Choosing moments to bound the energy of a C₁₂H₁₂ hydrocarbon with one hexagon in the Hubbard model

The molecule is C₁₂H₁₂, with the SMILES C=CC=C1C=CC(C=C)=CC1=C. Its 12 carbons, numbered in that order, have one π orbital each, and the 12 bonds are 1–2–…–9, 10–11–12, 4–11 and 7–10. The Hamiltonian is H = −t Σ hᵢⱼ + U Σ nᵢ↑nᵢ↓, where hᵢⱼ = Σσ (c†ᵢσ cⱼσ + h.c.) hops along a bond. Here t = 1 and U = 4, so energies are in units of t.

E₀ is the lowest energy of this finite lattice model with 12 π electrons. Which of 10 families of constraints raise a lower bound on it most cheaply?

Bounds are rounded outwards (lower ones down, upper ones up). Unless stated otherwise, gaps and percentages come from the printed numbers.

The Hückel levels are ±2.288, ±1.741, ±1.360, ±1.143, ±0.728 and ±0.222, so 12 free electrons close a shell below a gap of 0.444, at a total of −14.96. With the interaction, the best determinant found, which breaks spin symmetry with |n↑ − n↓| up to 0.89, gives E₀ ≤ −5.564, and a Lanczos vector of spin 0 over 853,776 determinants gives E₀ ≤ −6.858. Their difference, 1.294, serves as the correlation energy.

A ground state makes the matrix ⟨A†B⟩ positive semidefinite for A, B in any list of operators, and has ⟨A†(Σnᵢ − 12)⟩ = 0, so the least ⟨H⟩ under these conditions is a lower bound. The first list has 1, cᵢσ, nᵢ, nᵢ↑nᵢ↓, cᵢ↑cᵢ↓, the spins Sᵢ and their adjoints. Averaging over spin rotations and particle–hole conjugation leaves 312 unknown moments, and the bound is −14.963, which up to rounding is no better than dropping the interaction. No state has the optimal moments found. They make atom 8 empty, single and double with probabilities p₀ = 0.000, p₁ = 1.000 and p₂ = 0.000, for which Cauchy–Schwarz limits √(⟨h₇₈⟩² + ⟨h₈₉⟩²) to √(8p₁)(√p₀ + √p₂) = 0.00, yet they have √(0.831² + 1.807²) = 1.99.

At atom 4 the equations of motion are
  [c₄↑, H] = −c₃↑ − c₅↑ − c₁₁↑ + 4n₄↓c₄↑,
  [n₄↓c₄↑, H] = 4n₄↓c₄↑ − (n₄↓c₃↑ − S⁻₄c₃↓ + c†₃↓c₄↑c₄↓) − (n₄↓c₅↑ − S⁻₄c₅↓ + c†₅↓c₄↑c₄↓) − (n₄↓c₁₁↑ − S⁻₄c₁₁↓ + c†₁₁↓c₄↑c₄↓).
They suggest some of these 10 candidates, each taken together with adjoints, spin-rotated images and i ↔ j:
- Hubbard operators: nᵢ↓cᵢ↑ on the 12 atoms
- bond hops: c†ᵢσ cⱼσ′ on the 12 bonds
- spin-dressed electrons: Sᶻᵢcⱼ↑ + S⁻ᵢcⱼ↓ on the 12 bonds
- charge-dressed electrons: nᵢcⱼ↑ on the 12 bonds
- pair-dressed holes: c†ⱼ↓cᵢ↑cᵢ↓ on the 12 bonds
- exchange operators: Sᵢ·Sⱼ on the 12 bonds
- distant charge dressings: nᵢcₖ↑ on the 15 pairs i, k two bonds apart
- distant pair dressings: c†ₖ↓cᵢ↑cᵢ↓ on the 15 pairs i, k two bonds apart
- two-site density matrices: ρ ⪰ 0 on the 12 bonds
- stationarity conditions: ⟨[H, A†B]⟩ = 0, true of any eigenstate, for A and B of the form cᵢ↑ or nᵢ↓cᵢ↑

Each round tries every candidate left. The table gives the share of the remaining gap that it closes, and in brackets the moments that it adds. Of those that close at least 2% and a third of the round's largest share, the best per added moment is kept. A row ends when its family is kept. We stop after six rounds. Figures for sets whose bounds aren't printed use unrounded values.

candidate | round 1 | round 2 | round 3 | round 4 | round 5 | round 6
Hubbard operators | 87% (96) | 78% (84)
bond hops | 84% (369) | 74% (369) | 9% (369) | 17% (354)
spin-dressed electrons | 0% (249) | 41% (237) | 54% (357)
charge-dressed electrons | 65% (249) | 43% (237) | 19% (357) | 5% (561) | 11% (546) | 10% (546)
pair-dressed holes | 54% (222) | 24% (222) | 10% (342) | 6% (576) | 10% (546) | 8% (546)
exchange operators | 0% (186) | 0% (186) | 0% (186) | 0% (186) | 0.1% (288) | 0% (288)
distant charge dressings | 0% (345) | 5% (345) | 4% (495) | 3% (789) | 4% (789) | 4% (789)
distant pair dressings | 0% (374) | 9% (374) | 3% (524) | 2% (818) | 4% (818) | 4% (818)
two-site density matrices | 40% (12)
stationarity conditions | 0% (132) | 0% (132) | 1% (93) | 1% (93) | 5% (78)

round | added | moments | largest block | seconds for the kept set | E₀ ≥ | gap/correlation energy
1 | two-site density matrices | 324 | 13 | 0.2 | −11.704 | 374%
2 | Hubbard operators | 408 | 24 | 0.2 | −7.945 | 84%
3 | spin-dressed electrons | 765 | 48 | 0.3 | −7.359 | 39%
4 | bond hops | 1119 | 48 | 0.7 | −7.273 | 32%
5 | stationarity conditions | 1197 | 48 | 0.9 | −7.252 | 30%
6 | charge-dressed electrons | 1743 | 72 | 2.2 | −7.214 | 28%

The spin-dressed electrons work together with the two-site density matrices: they raise the bound by under 0.001 in round 1, but by 1.964 in round 2. Once the Hubbard operators are in, the gain from bond hops falls from 3.600 to 0.095. Leaving one family out of the final set multiplies its gap by 1.02 (two-site density matrices), 1.73 (Hubbard operators), 2.1 (spin-dressed electrons), 1.32 (bond hops), 1.04 (stationarity conditions) and 1.11 (charge-dressed electrons).

Here are some uncertified moments of the optima found, beside the trial state's. Spin correlations are left out where the energy needn't fix them yet.

moment | round 1 | round 2 | round 6 | trial state
⟨n₁↑n₁↓⟩ | 0.062 | 0.057 | 0.063 | 0.070
⟨n₂↑n₂↓⟩ | 0.062 | 0.099 | 0.100 | 0.101
⟨n₃↑n₃↓⟩ | 0.062 | 0.081 | 0.093 | 0.096
⟨n₄↑n₄↓⟩ | 0.049 | 0.107 | 0.120 | 0.124
⟨n₅↑n₅↓⟩ | 0.053 | 0.090 | 0.102 | 0.105
⟨n₆↑n₆↓⟩ | 0.053 | 0.088 | 0.102 | 0.105
⟨n₇↑n₇↓⟩ | 0.047 | 0.111 | 0.122 | 0.124
⟨h₁₂⟩ | 1.322 | 1.204 | 1.164 | 1.240
⟨h₂₃⟩ | 1.323 | 1.010 | 0.911 | 0.806
⟨h₃₄⟩ | 1.173 | 0.948 | 1.002 | 1.019
⟨h₄₅⟩ | 1.183 | 0.953 | 0.902 | 0.822
⟨h₄,₁₁⟩ | 1.031 | 0.807 | 0.751 | 0.742
⟨h₅₆⟩ | 1.227 | 1.104 | 1.150 | 1.168
⟨h₆₇⟩ | 1.165 | 0.934 | 0.904 | 0.830
⟨S₁·S₂⟩ | – | – | −0.467 | −0.504
⟨S₂·S₃⟩ | – | – | −0.309 | −0.225
⟨S₃·S₄⟩ | – | – | −0.346 | −0.335
⟨S₄·S₅⟩ | – | – | −0.261 | −0.208
⟨S₄·S₁₁⟩ | – | – | −0.178 | −0.164
⟨S₅·S₆⟩ | – | – | −0.408 | −0.415

With the multipliers checked in interval arithmetic, the families kept give −7.214 ≤ E₀ ≤ −6.858. For other values of U, here is the bracket with the first list and Hubbard operators, and the share of it that one more family closes.

U | 1 | 2 | 8 | 16
E₀ ≤ | −12.222 | −9.989 | −3.914 | −2.038
E₀ ≥ | −12.434 | −10.560 | −5.107 | −2.855
bond hops | 0% | 2% | 3% | 2%
spin-dressed electrons | 52% | 54% | 55% | 58%
charge-dressed electrons | 19% | 18% | 20% | 17%
pair-dressed holes | 12% | 9% | 5% | 2%
exchange operators | 0% | 0% | 0% | 0%
distant charge dressings | 16% | 9% | 1% | 0.1%
distant pair dressings | 14% | 7% | 1% | 0.1%
two-site density matrices | 0% | 0% | 0% | 0%
stationarity conditions | 0% | 0% | 0% | 0%